Sharing the kinetic energy among the terms of a Coulomb-plus-square-root potential for bottomonium

In the continuum in three dimensions, H = −0.2∇² + V(r), in GeV and GeV⁻¹, for two quarks of mass 5, with V(r) = −0.35/r + 0.7√r. Bound the lowest level E for ℓ = 0, ℓ = 1 and ℓ = 3 by splitting H into two one-term problems. Errors, in brackets, are relative to the kinetic energy.

Bounds are rounded outwards (lower ones down, upper ones up), and the scaled levels ε are rounded down. Errors come from the printed numbers.

Give each term a share x of T = −0.2∇². The lowest level of a sum is at least the sum of the lowest levels, which by scaling are 0.6125ε/x for −0.35/r and 0.2·3.5^(4/5) x^(1/5) ε for 0.7√r. Each ε is the level for coefficients of unit size. It depends on λ, where the centrifugal term is (λ² − ¼)/r². For −1/r, ε = −1/(1 + 2λ)². Validated node counts bound ε from below in the other cases. The best shares make ⟨T⟩ equal in the pieces' own ground states. Next, λ²/r² can have its own shares y, so that a piece's kinetic part is proportional to x(−d²/dr² − 1/(4r²)) + yλ²/r², and its own λ is λ√(y/x). The best y make the pieces agree on ⟨1/r²⟩ too. Moments are uncertified, as is a piece's slack, which is its energy in the true state minus its lowest level. Errors are measured from the middle of the true level's interval.

For ℓ = 0, λ = 0.5, and the true level has 0.586167 < E < 0.586168, ⟨T⟩ ≈ 0.418 and ⟨1/r²⟩ ≈ 3.75. With ε = −0.25 and 1.83339, equal shares give −0.3063 + 0.8696, or E ≥ 0.563 (5.5%), and ⟨T⟩ ≈ 0.613 and 0.348. Shares 0.604 and 0.396 give −0.25352 + 0.83000, or E ≥ 0.5764 (2.3%), with ⟨T⟩ ≈ 0.420 and 0.419, and ⟨1/r²⟩ ≈ 4.20 and 3.19. With both kinds of share:
term | x | y | own λ | ε | level | ⟨1/r²⟩ | share of slack
−0.35/r | 0.5 | 0.726 | 0.60249 | −0.205678 | −0.25196 | 3.79 | 52%
0.7√r | 0.5 | 0.274 | 0.37014 | 1.75874 | 0.83422 | 3.80 | 48%
This sums to E ≥ 0.5822 (0.95%), so y removes 59% of the error. The radial function exp(−½r/b) has ⟨H⟩ ≈ 0.05/b² − 0.175/b + 1.163173√b. At b = 0.343 that is 0.42499 − 0.51020 + 0.68123, so E ≤ 0.5961 (2.4%). The radial function exp(−½(r/b)^1.3) has ⟨H⟩ ≈ 0.1177983/b² − 0.2651821/b + 0.916868√b. At b = 0.532 that is 0.416213 − 0.498463 + 0.668748, so E ≤ 0.58650 (0.080%).

For ℓ = 1, λ = 1.5, and the true level has 1.0449084 < E < 1.0449085, ⟨T⟩ ≈ 0.345 and ⟨1/r²⟩ ≈ 0.522. With ε = −0.0625 and 2.30049, equal shares give −0.0766 + 1.0912, or E ≥ 1.014 (9.0%), and ⟨T⟩ ≈ 0.153 and 0.436. Shares 0.332 and 0.668 give −0.11530 + 1.15627, or E ≥ 1.0409 (1.2%), with ⟨T⟩ ≈ 0.347 and 0.346, and ⟨1/r²⟩ ≈ 0.579 and 0.501. With both kinds of share:
term | x | y | own λ | ε | level | ⟨1/r²⟩
−0.35/r | 0.2 | 0.39 | 2.0946 | −0.0371354 | −0.1137272 | 0.523
0.7√r | 0.8 | 0.61 | 1.3098 | 2.2226 | 1.1581471 | 0.522
This sums to E ≥ 1.04441 (0.14%), so y removes 88% of the error. The radial function r exp(−½(r/b)^1.4) has ⟨H⟩ ≈ 0.1960606/b² − 0.1711866/b + 1.0676757√b. At b = 0.754 that is 0.3448638 − 0.2270379 + 0.9270967, so E ≤ 1.044923 (0.0042%).

For ℓ = 3, λ = 3.5, and the true level has 1.49608753 < E < 1.49608754, ⟨T⟩ ≈ 0.370 and ⟨1/r²⟩ ≈ 0.124. With ε = −0.015625 and 2.95445, equal shares give −0.0191 + 1.4014, or E ≥ 1.382 (31%), and ⟨T⟩ ≈ 0.0383 and 0.561. Shares 0.161 and 0.839 give −0.05944 + 1.55422, or E ≥ 1.4947 (0.38%), with ⟨T⟩ ≈ 0.369 and 0.370, and ⟨1/r²⟩ ≈ 0.132 and 0.123. With both kinds of share:
term | x | y | own λ | ε | level | ⟨1/r²⟩
−0.35/r | 0.078 | 0.177 | 5.2724 | −0.0075029 | −0.0589170 | 0.124
0.7√r | 0.922 | 0.823 | 3.3068 | 2.90058 | 1.5549465 | 0.124
This sums to E ≥ 1.496029 (0.016%), so y removes 96% of the error. The radial function r³ exp(−½(r/b)^1.5) has ⟨H⟩ ≈ 0.364720243/b² − 0.117042788/b + 1.2484564√b. At b = 0.993 that is 0.36988045 − 0.11786786 + 1.24407913, so E ≤ 1.4960918 (0.0012%).